Casimir bounds for a Heisenberg magnet on an infinite decorated chain of four sites per cell

Site i has spin sᵢ and spin vector Sᵢ (ħ = 1). H is the sum of h over all shifts of the site numbers by multiples of 4. Enclose the ground-state energy per cell, e₀, for
  (a) h = S₁·S₂ + S₁·S₄ + S₂·S₃ + S₂·S₆ + S₄·S₆, with spin 3/2 on sites 1, 2 and 3; 1/2 on site 4
  (b) h = S₁·S₂ + 3S₁·S₄ + 2S₂·S₃ + S₂·S₆ + 2S₄·S₆, with all spins 1/2
  (c) h = 2S₁·S₂ + S₁·S₄ + 2S₂·S₃ + S₂·S₆ + 2S₄·S₆, with spin 1/2 on sites 1, 2 and 4; 1 on site 3
  (d) h = S₁·S₂ + S₁·S₄ + S₂·S₃ + S₂·S₆ + S₄·S₆, with spin 2 on sites 1, 3 and 4; 1 on site 2

Bounds are rounded outwards (lower ones down, upper ones up). Percentages come from the rounded numbers as printed.

(a) Giving each term its own lowest eigenvalue, e₀ ≥ −55/4. Larger blocks can do better, and the addition of angular momenta solves some of them. Translates of a term count as the same term.

If the spins of two groups of sites add up to p ≥ q, the scalar product of their spin vectors is at least −q(p + 1). Allowing stars (a site with some of its neighbours), write h as the sum of the left sides in
  S₁·S₄ ≥ −(1/2)·(5/2) = −5/4
  (1/2)S₆·(S₄ + S₅ + S₇) ≥ −(1/2)·(3/2)·(9/2) = −27/8
  (1/2)S₆·(S₂ + S₄ + S₅ + S₇ + S₁₀) ≥ −(1/2)·(3/2)·(15/2) = −45/8
The shared terms add up: 1/2 + 1/2 = 1 for S₄·S₆, S₁·S₂, S₂·S₃; (1/2)·2 = 1 for S₂·S₆. So e₀ ≥ −41/4 = −10.25. Allowing bipartite blocks (two groups with every bond between them) gains nothing.

For an upper bound, take the state, repeated every eight sites, with
  S₁ + S₃ + S₆ (spin 9/2) and S₂ + S₄ (spin 2) coupled to spin 5/2 up, with scalar product −11 and ⟨S₁ᶻ⟩ = ⟨S₃ᶻ⟩ = ⟨S₆ᶻ⟩ = 55/42, ⟨S₂ᶻ⟩ = −15/14, ⟨S₄ᶻ⟩ = −5/14
  S₅ᶻ = S₇ᶻ = −3/2, S₈ᶻ = 1/2
In a group of sites at its largest spin p, Sᵢ acts as sᵢ/p times the group's spin, and an inner bond gives sᵢsⱼ. The moments follow from a rule: if spins p and q are coupled to total spin S with Sᶻ = S, the first has the mean z component [S(S+1) + p(p+1) − q(q+1)]/(2S + 2). A bond between separate factors of the state gives ⟨Sᵢᶻ⟩⟨Sⱼᶻ⟩. Two cells give e₀ ≤ [−11/4 − 11/12 − 11/4 − 11/4 − 11/12 + (−3/2)·(55/42) + (−3/2)·(1/2) + (55/42)·(−3/2) + (55/42)·(−15/14) + (1/2)·(−15/14)]/2 = −2455/294 ≤ −8.3503.

Hence −10.25 ≤ e₀ ≤ −8.3503, a gap of 23% of the trial energy's depth below the spectrum's mean (at 0).

(b) Term by term, e₀ ≥ −27/4.

Allowing stars, write h as the sum of the left sides in
  3S₁·S₄ ≥ −3·(1/2)·(3/2) = −9/4
  S₆·(S₄ + S₇) ≥ −(1/2)·2 = −1
  (1/2)S₆·(S₄ + S₅ + S₇) ≥ −(1/2)·(1/2)·(5/2) = −5/8
  (1/2)S₆·(S₂ + S₄ + S₅ + S₇ + S₁₀) ≥ −(1/2)·(1/2)·(7/2) = −7/8
Here 1 + 1/2 + 1/2 = 2 for S₄·S₆, S₂·S₃; 1/2 + 1/2 = 1 for S₁·S₂; (1/2)·2 = 1 for S₂·S₆. So e₀ ≥ −19/4 = −4.75. Allowing bipartite blocks gains nothing.

For an upper bound, take the state, repeated every four sites, with
  the singlets S₁·S₄ = S₂·S₃ = −3/4
This gives ⟨h⟩ = 3·(−3/4) + 2·(−3/4) = −15/4 = −3.75.

Hence −4.75 ≤ e₀ ≤ −3.75, a gap of 27% of the trial energy's depth below the spectrum's mean (at 0). A ring of 12 sites gives −4.035 (uncertified).

(c) Term by term, e₀ ≥ −13/2.

Allowing stars, write h as the sum of the left sides in
  S₁·S₄ ≥ −(1/2)·(3/2) = −3/4
  (3/2)S₆·(S₄ + S₅ + S₇) ≥ −(3/2)·(1/2)·3 = −9/4
  (1/2)S₆·(S₂ + S₄ + S₅ + S₇ + S₁₀) ≥ −(1/2)·(1/2)·4 = −1
Here 3/2 + 1/2 = 2 for S₄·S₆, S₁·S₂, S₂·S₃; (1/2)·2 = 1 for S₂·S₆. So e₀ ≥ −4. Allowing bipartite blocks gains nothing.

For an upper bound, take the state, repeated every eight sites, with
  S₂ and S₁ + S₃ (spin 3/2) coupled to spin 1 up, with scalar product −5/4 and ⟨S₁ᶻ⟩ = 5/12, ⟨S₂ᶻ⟩ = −1/4, ⟨S₃ᶻ⟩ = 5/6
  S₄ + S₅ + S₇ (spin 2) and S₆ + S₈ (spin 1) coupled to spin 1 down, with scalar product −3 and ⟨S₄ᶻ⟩ = ⟨S₅ᶻ⟩ = −3/8, ⟨S₆ᶻ⟩ = ⟨S₈ᶻ⟩ = 1/4, ⟨S₇ᶻ⟩ = −3/4
Two cells give e₀ ≤ [2·(−5/12) + (5/12)·(−3/8) + 2·(−5/6) + (−1/4)·(1/4) + 2·(−3/8) + 2·(−3/8) − 3/8 + 2·(−3/4) + (1/4)·(−1/4) + 2·(1/4)·(−1/4)]/2 = −201/64 ≤ −3.1406.

Hence −4 ≤ e₀ ≤ −3.1406, a gap of 27% of the trial energy's depth below the spectrum's mean (at 0). A ring of 12 sites gives −3.442.

(d) Term by term, e₀ ≥ −17.

Allowing stars, write h as the sum of the left sides in
  S₁·S₄ ≥ −2·3 = −6
  (1/2)S₆·(S₄ + S₅ + S₇) ≥ −(1/2)·1·7 = −7/2
  (1/2)S₆·(S₂ + S₄ + S₅ + S₇ + S₁₀) ≥ −(1/2)·1·9 = −9/2
Here 1/2 + 1/2 = 1 for S₄·S₆, S₁·S₂, S₂·S₃; (1/2)·2 = 1 for S₂·S₆. So e₀ ≥ −14. Allowing bipartite blocks gains nothing.

For an upper bound, take coherent spins in a plane, with sites 1 to 4 at 0°, 180°, 0°, 180°, turning by 180° per cell. Each bond gives its coupling times sᵢsⱼ times a cosine. Leaving out any zeros, ⟨h⟩ = 2·(−1) + 4·(−1) + 2·(−1) − 1 + 2·(−1) = −11.

Hence −14 ≤ e₀ ≤ −11, a gap of 27% of the trial energy's depth below the spectrum's mean (at 0).